Weighted clusters for a compass-type model on the bond-decorated diamond lattice, K = (1, 1)

Spins 1/2 with Pauli matrices σ = (X, Y, Z) sit on the infinite diamond lattice with an extra site on every bond. Its 3D cell has six sites (A1, A2, B1 to B4), and B2(−1,0,0) is B2 shifted by (−1,0,0) cells. Each cell's eight bonds form two symmetry classes:
class 1, K₁ = 1: x-bonds A1–B1, A2–B3; y-bonds A1–B4, A2–B2(−1,0,0) (making three-site paths)
class 2, K₂ = 1: z-bonds A1–B2, A1–B3(0,0,−1), A2–B1, A2–B4(0,−1,0) (making three-site paths)
H = Σ K σᵞᵢσᵞⱼ counts each bond once. Here γ is the bond's own axis. Bound the ground-state energy per site, e.

Bounds are rounded outwards (lower ones down, upper ones up). Gaps and percentages come from the printed numbers.

Let k₁, k₂ be the means of ⟨σᵞσᵞ⟩ over each class. Then e = (2/3)k₁ + (2/3)k₂. A symmetry that permutes the bonds' axes permutes X, Y and Z with them, by a rotation that includes time reversal if the permutation is odd. A site's half of its bonds splits by axis into anticommuting sums, with norms (0.5, 0.5, 1) at A1 and (0.5, 0.5) at B1. Their squares add, so e ≥ −(1/3)√(0.5² + 0.5² + 1²) − (2/3)√(0.5² + 0.5²) ≥ −0.8797.

Any state bounds e from above. These repeat a unit along the given cell vectors, perhaps with commuting or disjoint gates on top, so that interval arithmetic can evaluate them on the infinite lattice.
optimized unit | repeated by | e ≤
six unentangled spins | (1,0,0) (0,1,0) (0,0,1) | −0.6666
six spins with 8 commuting gates exp(−iθSᶻSᶻ), one a bond, in local axes | (1,0,0) (0,1,0) (0,0,1) | −0.7747
one 12-site cluster | (1,0,0) (1,−1,1) (0,1,1) | −0.7486
one 12-site cluster joined by three 4-site gates | (1,0,0) (1,−1,1) (0,1,1) | −0.7767

For Anderson's cluster bound, spread one cell's total couplings, 4 for k₁ and 4 for k₂, over the matching terms in a cluster, to make an operator W. Averaged over its symmetry copies, ⟨W⟩ = 6e in the ground state, so e ≥ λ/6 for its lowest eigenvalue λ. The weights can be tuned, and other terms added with weights that cancel over equivalent places, since neither changes that average. These are five of 46 clusters tried with tuned weights, each the best trade-off of bound and simplicity in its size range, except V, picked as a weaker contrast:
I, A1 with its four neighbours: A1, B1, B4, B2, B3(0,0,−1)
II, A1 with its four neighbours and two further sites: A1, B1, B4, B2, B3(0,0,−1), A2(1,0,0), A2(0,0,−1)
III, a class-2 bond with its four neighbours and three further sites: A1, B2, B1, B3(0,0,−1), B4, A2(1,0,0), B1(1,0,0), B3(1,0,0), A2(0,0,−1)
IV, a class-2 bond with its four neighbours and four further sites: A1, B2, B1, B3(0,0,−1), B4, A2(1,0,0), B1(1,0,0), B3(1,0,0), A2(0,0,−1), A2(0,1,0)
V, A1 with its four neighbours and six further sites: A1, B1, B4, B2, B3(0,0,−1), A2, A2(0,1,0), A2(1,0,0), A2(0,0,−1), B1(0,1,0), B4(0,−1,0)

The table has certified lower bounds on e, with the number of free weights in brackets. The gap is from a row's best bound to the best trial state's energy, relative to that energy's magnitude, 0.7767.
cluster | sites | bonds by class | equal weights | tuned weights | added pair terms | added four-site terms | gap | seconds
I | 5 | 2+2 | −0.8165 | none free | none free | none free | 5.1% | <0.1
II | 7 | 4+2 | −0.8358 | −0.7970 (1) | −0.7970 (3) | none free | 2.6% | 0.1
III | 9 | 5+3 | −0.8068 | −0.7877 (6) | −0.7877 (48) | not run | 1.4% | 0.9
IV | 10 | 5+4 | −0.8382 | −0.7877 (7) | −0.7877 (60) | not run | 1.4% | 3
V | 11 | 4+6 | −0.9646 | −0.7935 (3) | −0.7860 (18) | not run | 1.2% | 10
On V, tuned weights close 91% of the gap from −0.9646 and added pair terms 4.0%.

Number the sites of III from 1 to 9. Each row's terms share its weight evenly.
for | terms | equal weight | mean in a ground state of that W | tuned weight
k₁ | 1–3 | 0.8 | −0.340 | 1.4
k₁ | 1–5 | 0.8 | −0.340 | 1.4
k₁ | 2–6 | 0.8 | −0.302 | 0.6
k₁ | 4–9 | 0.8 | −0.607 | 0.4
k₁ | 6–8 | 0.8 | −0.488 | 0.2
k₂ | 1–2 | 4/3 | −0.828 | 1.9
k₂ | 1–4 | 4/3 | −0.742 | 1.7
k₂ | 6–7 | 4/3 | −0.814 | 0.4
Equal weights let k₁ be −0.607 on 4–9 but −0.302 on the equivalent 2–6. Tuning gives these two terms the weights 0.40 and 0.60, and both means become −0.371 in a mixture of the tuned W's lowest states. With these rounded weights, interval Cholesky factorization proves W ≥ −4.7267, so e ≥ −0.7878. The table's −0.7877 comes from a separate certificate, with the weights tuned to seven decimals.

The best lower bound is the table's entry for V with added pair terms, whose certificate isn't printed. So −0.7860 ≤ e ≤ −0.7767, which is 0.1101 to 0.1194 below the unentangled state's −0.6666. Diagonalizing 12 sites with periods (1,0,0) (1,−1,1) (0,1,1) gives an uncertified −0.7798.
uncertified mean | optimum of cluster V | best trial state | difference × coefficient in e
k₁ | −0.3709 | −0.3263 | 0.0297
k₂ | −0.8080 | −0.8388 | −0.0205
The last column adds up to 0.0092, which differs from cluster V's gap of 0.0093 owing to rounding.

Retuning cluster III, without added terms, at other values of K₂ gives these bounds, beside its uncertified means:
K₂ | e ≥ | k₁ | k₂
0.25 | −0.4939 | −0.67 | −0.27
0.5 | −0.5597 | −0.58 | −0.51
0.75 | −0.6614 | −0.47 | −0.70
1.25 | −0.9288 | −0.30 | −0.88
1.5 | −1.0784 | −0.24 | −0.92
2 | −1.3910 | −0.18 | −0.95
Used as a trial state at another K₂, the original ground state has energy e + ((2/3)k₂)(K₂ − 1), which can't be below that row's bound. Since e ≤ −0.7767, K₂ = 1.5 gives k₂ ≥ (−1.0784 + 0.7767)/(1/3) ≥ −0.906 and K₂ = 0.75 gives k₂ ≤ (−0.6614 + 0.7767)/(−1/6) ≤ −0.691.